Limits on short-range order in an alloy on the pyrochlore lattice

The infinite pyrochlore lattice has sites (0,0,0), (1,1,0), (1,0,1), (0,1,1), repeated with periods (2,2,0), (2,0,2) and (0,2,2), with metric R² = x² + y² + z². A fraction θ of the sites hold solute atoms (n = 1), and the rest host atoms (n = 0). Each symmetry class of pairs has a mean P = ⟨nᵢnⱼ⟩ and a Warren–Cowley parameter α = (P − θ²)/(θ − θ²).

class | R² | example | pairs per site
1 | 2 | (0,0,0) to (1,1,0) | 3
2 | 6 | (0,0,0) to (2,−1,1) | 6
4 | 10 | (0,0,0) to (−3,1,0) | 6

Bound α₄ from both sides, over all arrangements with (θ, α₁, α₂) = (1/6, 0.7, 0.4), (1/4, −0.1, −0.2), (1/2, 0.1, −0.1) or (1/2, −0.25, −0.3).

An inequality that holds in every state of a small cluster can be averaged over all the cluster's symmetry images. That makes it a linear constraint on the moments (θ, P₁, P₂, P₄) in any configuration, periodic or not. Below, a, b, c, … are the values on a cluster's sites, in order, and brackets give the classes of their pairs. Coexisting domains of periodic structures attain any weighted mean of their moments.

For (1/6, 0.7, 0.4), P = (1 + 5α)/36.
Trivially P₁ ≥ 0, so α₁ ≥ −1/5. Let I be the pure host, with moments (0, 0, 0, 0). Let II be solute atoms only where x + y + z ≡ 0 mod 4 (4-site cell, space group R-3m), with moments (1/4, 0, 0, 0). The mixture (1/3) I + (2/3) II attains it.
On the pair a (0,0,0), b (1,1,0) [in class 1], L₁ = ⟨b(1−a)⟩ = θ − P₁ ≥ 0.
P₁ = θ − L₁ ≤ 1/6, so α₁ ≤ 1. Let III be the pure solute, with moments (1, 1, 1, 1). The mixture (5/6) I + (1/6) III attains it.

Now fix α₁ = 0.7, so that P₁ = 1/8.
On the triangle a (−1,−1,0), b (0,0,0), c (1,0,1) [ab, bc in class 1; ac in 2], the integer N = a−b+c has ⟨N⟩ = θ and ⟨N²⟩ = 3θ − 4P₁ + 2P₂, so N(N−1) ≥ 0 gives L₂ = θ − 2P₁ + P₂ ≥ 0.
P₂ = 2P₁ + L₂ − θ ≥ 1/12, so α₂ ≥ 2/5. Let IV be solute atoms only at (0,0,0), (1,1,0), (1,0,1), (0,1,1), with periods (4,0,0), (0,4,0), (0,0,4) (16-site cell, space group P-43m), with moments (1/4, 1/8, 0, 1/8). The mixture (7/12) I + (1/3) IV + (1/12) III attains it.
On (0,0,0), (1,1,0), (2,−1,1) [ab in 1; ac, bc in 2], (a+b−c)(a+b−c−1) ≥ 0 gives L₃ = θ + P₁ − 2P₂ ≥ 0.
P₂ = (θ + P₁ − L₃)/2 ≤ 7/48, so α₂ ≤ 17/20. Let V be solute atoms only at (0,0,0), (3,2,1), (1,3,2), (2,1,3), with periods (4,0,0), (0,4,0), (0,0,4) (16-site cell, space group P4₃32), with moments (1/4, 0, 1/8, 0). The mixture (17/24) I + (1/6) V + (1/8) III attains it.

Now fix α₂ = 0.4, so that P₁ = 1/8 and P₂ = 1/12.
On (3,−1,0), (0,0,0), (1,0,1) [bc in 1; ac in 2; ab in 4], (a+b−c)(a+b−c−1) ≥ 0 gives L₄ = θ − P₁ − P₂ + P₄ ≥ 0.
P₄ = P₁ + P₂ + L₄ − θ ≥ 1/24, so α₄ ≥ 1/10. Let VI be solute atoms only where x + y − z ≡ 0 mod 8 (8-site cell, space group R-3m), with moments (3/8, 1/4, 1/8, 0). The mixture (5/8) I + (1/3) VI + (1/24) III attains it.
On the sites of L₄, (a−b+c)(a−b+c−1) ≥ 0 gives L₅ = θ − P₁ + P₂ − P₄ ≥ 0.
P₄ = θ − P₁ + P₂ − L₅ ≤ 1/8, so α₄ ≤ 7/10. The mixture (7/12) I + (1/3) IV + (1/12) III attains it. These bounds on α₄ span 50% of a lone pair's range, −1/5 to 1. They rule out α₄ = 0.

For (1/4, −0.1, −0.2), P = (1 + 3α)/16, so P₁ = 7/160 and P₂ = 1/40.
Trivially P₄ ≥ 0, so α₄ ≥ −1/3. Let VII be solute atoms only at (0,0,0), (2,3,1), (1,3,2), (1,0,5), with periods (4,2,−2), (4,−2,2), (2,4,2) (24-site cell, space group Cm), with moments (1/6, 1/12, 0, 0). The mixture (7/40) VII + (5/8) II + (1/12) V + (7/60) VI attains it.
On (0,0,0), (−3,1,0), (0,1,1) [ac in 1; ab, bc in 4], (a−b+c)(a−b+c−1) ≥ 0 gives L₆ = θ + P₁ − 2P₄ ≥ 0.
P₄ = (θ + P₁ − L₆)/2 ≤ 47/320, so α₄ ≤ 9/20. Let VIII be solute atoms only at (0,0,0), (2,2,0), (−1,3,0), (1,5,0), (0,−1,3), (3,0,3), (−2,1,3), (1,2,3), with periods (4,4,0), (4,−4,0), (2,0,6) (48-site cell, space group C2/c), with moments (1/6, 0, 0, 1/12). Let IX be solute atoms only at (0,−2,−2), (2,0,−2), (1,3,−2), (0,0,0), (2,2,0), (−1,3,0), (1,5,0), (2,−1,1), (0,1,1), (3,2,1), (1,4,1), (0,−1,3), (3,0,3), (−2,1,3), (1,2,3), (1,1,4), with periods (4,4,0), (4,−4,0), (2,0,6) (48-site cell, space group C2/c), with moments (1/3, 1/18, 1/12, 7/36). Let X be solute atoms only where z ≡ 0 mod 3 (12-site cell, space group I4₁/amd), with moments (1/3, 1/9, 0, 2/9). The mixture (207/400) VIII + (99/400) IX + (369/1600) X + (7/1600) III attains it. These bounds on α₄ span 59% of a lone pair's range, −1/3 to 1.

For (1/2, 0.1, −0.1), P = (1 + α)/4, so P₁ = 11/40 and P₂ = 9/40.
On a (2,1,−1), b (1,2,−1), c (0,0,0), d (3,3,0), e (1,0,1), f (0,1,1), g (3,2,1), k (2,3,1), l (2,0,2), m (3,1,2), o (0,2,2), p (1,3,2), add these lines, whose means follow the arrows:
  4(c + d) − 6(a + b + e + f + g + k) − 8(l + m + o + p) → −60θ
  4(el + fo + gm + kp) − (ce + cf + dg + dk) → 12P₁
  ae + ag + bf + bk → 4P₂
  6(lp + mo) + 4(ek + ep + fg + fm + go + kl) + 2(al + am + bo + bp) → 44P₄
  af + ak + be + bg − (cl + co + dm + dp) → 0, in a further class 3′, with R² = 8
  2(ao + ap + bl + bm) − (cg + ck + cm + cp + de + df + dl + do) → 0, in a further class 5, with R² = 14
Over 2¹² states the least sum is −20, so L₇ = 5 − 15θ + 3P₁ + P₂ + 11P₄ ≥ 0.
P₄ = (15θ + L₇ − 5 − 3P₁ − P₂)/11 ≥ 29/220, so α₄ ≥ −26/55. Let XI be solute atoms only where y ≡ 1 mod 2 (4-site cell, space group Imma), with moments (1/2, 1/6, 1/6, 1/6). Let XII be solute atoms only at (1,2,−1), (0,0,0), (1,1,0), (2,2,0), (3,3,0), (2,−1,1), (1,0,1), (0,1,1), (2,3,1), (2,0,2), (−1,1,2), (3,1,2), (0,2,2), (3,0,3), (1,2,3), (0,3,3), with periods (4,4,0), (4,0,4), (0,4,4) (32-site cell, space group R32), with moments (1/2, 5/16, 9/32, 1/8). Let XIII be solute atoms only at (0,0,0), (1,1,0), (3,3,0), (1,0,1), (0,1,1), (3,2,1), (1,2,3), (0,3,3), with periods (2,0,2), (2,4,−2), (−2,4,2) (16-site cell, space group C2/m), with moments (1/2, 1/3, 1/4, 1/8). The mixture (27/80) XI + (1/10) XII + (9/16) XIII only reaches −71/160.
P₄ = (θ + P₁ − L₆)/2 ≤ 31/80, so α₄ ≤ 11/20. Let XIV be solute atoms only at (0,0,0), (1,5,0), (1,0,1), (3,2,1), (2,3,1), (0,5,1), (0,2,2), (1,3,2), with periods (2,0,2), (2,4,−2), (−2,4,2) (16-site cell, space group C2/c), with moments (1/2, 1/6, 1/4, 1/3). Let XV be host atoms only where z ≡ 0 mod 3 (12-site cell, space group I4₁/amd), with moments (2/3, 4/9, 1/3, 5/9). The mixture (39/80) X + (1/4) XIV + (3/20) XV + (9/80) III attains it. These bounds on α₄ span 51% of a lone pair's range, −1 to 1.

For (1/2, −0.25, −0.3), P = (1 + α)/4, so P₁ = 3/16 and P₂ = 7/40.
On a (3,0,−1), b (2,1,−1), c (1,2,−1), d (3,−1,0), e (0,0,0), f (4,0,0), g (1,1,0), k (2,2,0), l (2,−1,1), m (1,0,1), o (0,1,1), p (4,1,1), r (3,2,1), s (1,−1,2), t (2,0,2), u (3,1,2), add:
  8(c + s) − 6(b + k + l + t) − 8(f + p) − 12(a + d + e + o + r + u) → −96θ
  8(fp + gm) + 4(ad + eo + ru) + 2(ab + dl + kr + tu) − (bg + gk + lm + mt) − 2(eg + em + go + mo) − 4(cg + ms) → 16P₁
  2(ak + al + bd + be + br + dt + el + ko + ku + lu + ot + rt) − (bm + gl + gt + km) − 2(ag + dm + gr + mu) → 12P₂
  8(fg + fm + gp + mp) + 4(ae + au + de + dr + or + ou) + 2(at + bt + bu + dk + kl + lr) → 68P₄
  4(ar + du) − 2(am + dg + gu + mr) → 0, in a further class 3, with R² = 8
  2(bo + ek + et + lo) − 4(cm + gs) → 0, in class 3′
  4(ao + do + er + eu) − 4(cf + cp + fs + ps) → 0, in class 5
Over 2¹⁶ states the least sum is −32, so L₈ = 8 − 24θ + 4P₁ + 3P₂ + 17P₄ ≥ 0.
P₄ = (24θ + L₈ − 8 − 4P₁ − 3P₂)/17 ≥ 109/680, so α₄ ≥ −61/170. Let XVI be solute atoms only at (−1,1,−2), (0,2,−2), (1,3,−2), (−1,0,−1), (1,2,−1), (2,−2,0), (3,−1,0), (0,0,0), (1,1,0), (2,2,0), (3,3,0), (2,−1,1), (1,0,1), (0,1,1), (0,−2,2), (1,−1,2), (2,0,2), (−1,1,2), (3,1,2), (0,2,2), (1,−2,3), (3,0,3), (0,0,8), with periods (4,4,0), (0,4,4), (2,−4,6) (48-site cell, space group P-1), with moments (23/48, 11/36, 5/24, 1/9). Let XVII be host atoms only where x + y − z ≡ 0 mod 8 (8-site cell, space group R-3m), with moments (5/8, 1/2, 3/8, 1/4). The mixture (1/10) XVI + (7/8) XI + (1/120) XIII + (1/60) XVII only reaches −253/720.
On a (1,1,0), b (2,2,0), c (1,0,1), d (0,1,1), e (3,2,1), f (2,3,1), g (2,0,2), k (3,1,2), l (0,2,2), m (1,3,2), o (2,1,3), p (1,2,3), add:
  −10(a + b + c + d + e + f + g + k + l + m + o + p) → −120θ
  6(ab + cg + dl + ek + fm + op) + 5(ac + ad + be + bf + cd + ef + gk + go + ko + lm + lp + mp) → 96P₁
  2(ae + af + ag + al + bc + bd + bk + bm + ck + cl + co + dg + dm + dp + eg + em + eo + fk + fl + fp + gp + kp + lo + mo) → 48P₂
  −2(ao + ap + bo + bp + cf + cm + de + dk + el + fg + gm + kl) → −24P₄
Over 2¹² states the least sum is −40, so L₉ = 5 − 15θ + 12P₁ + 6P₂ − 3P₄ ≥ 0.
P₄ = (5 − 15θ + 12P₁ + 6P₂ − L₉)/3 ≤ 4/15, so α₄ ≤ 1/15. Let XVIII be solute atoms only at (1,0,−3), (−1,1,−2), (0,2,−2), (1,3,−2), (0,0,0), (1,1,0), (0,4,0), (1,5,0), (0,1,1), (1,4,1), (0,−1,3), (−1,0,3), (1,2,3), (0,3,3), (0,1,5), (0,2,6), with periods (2,−2,0), (4,4,0), (2,2,8) (32-site cell, space group Cmce), with moments (1/2, 5/24, 1/6, 1/3). The mixture (2/5) XI + (1/10) XIV + (1/2) XVIII attains it. These bounds on α₄ span 21% of a lone pair's range, −1 to 1.

The searches whose results were kept took 2 s.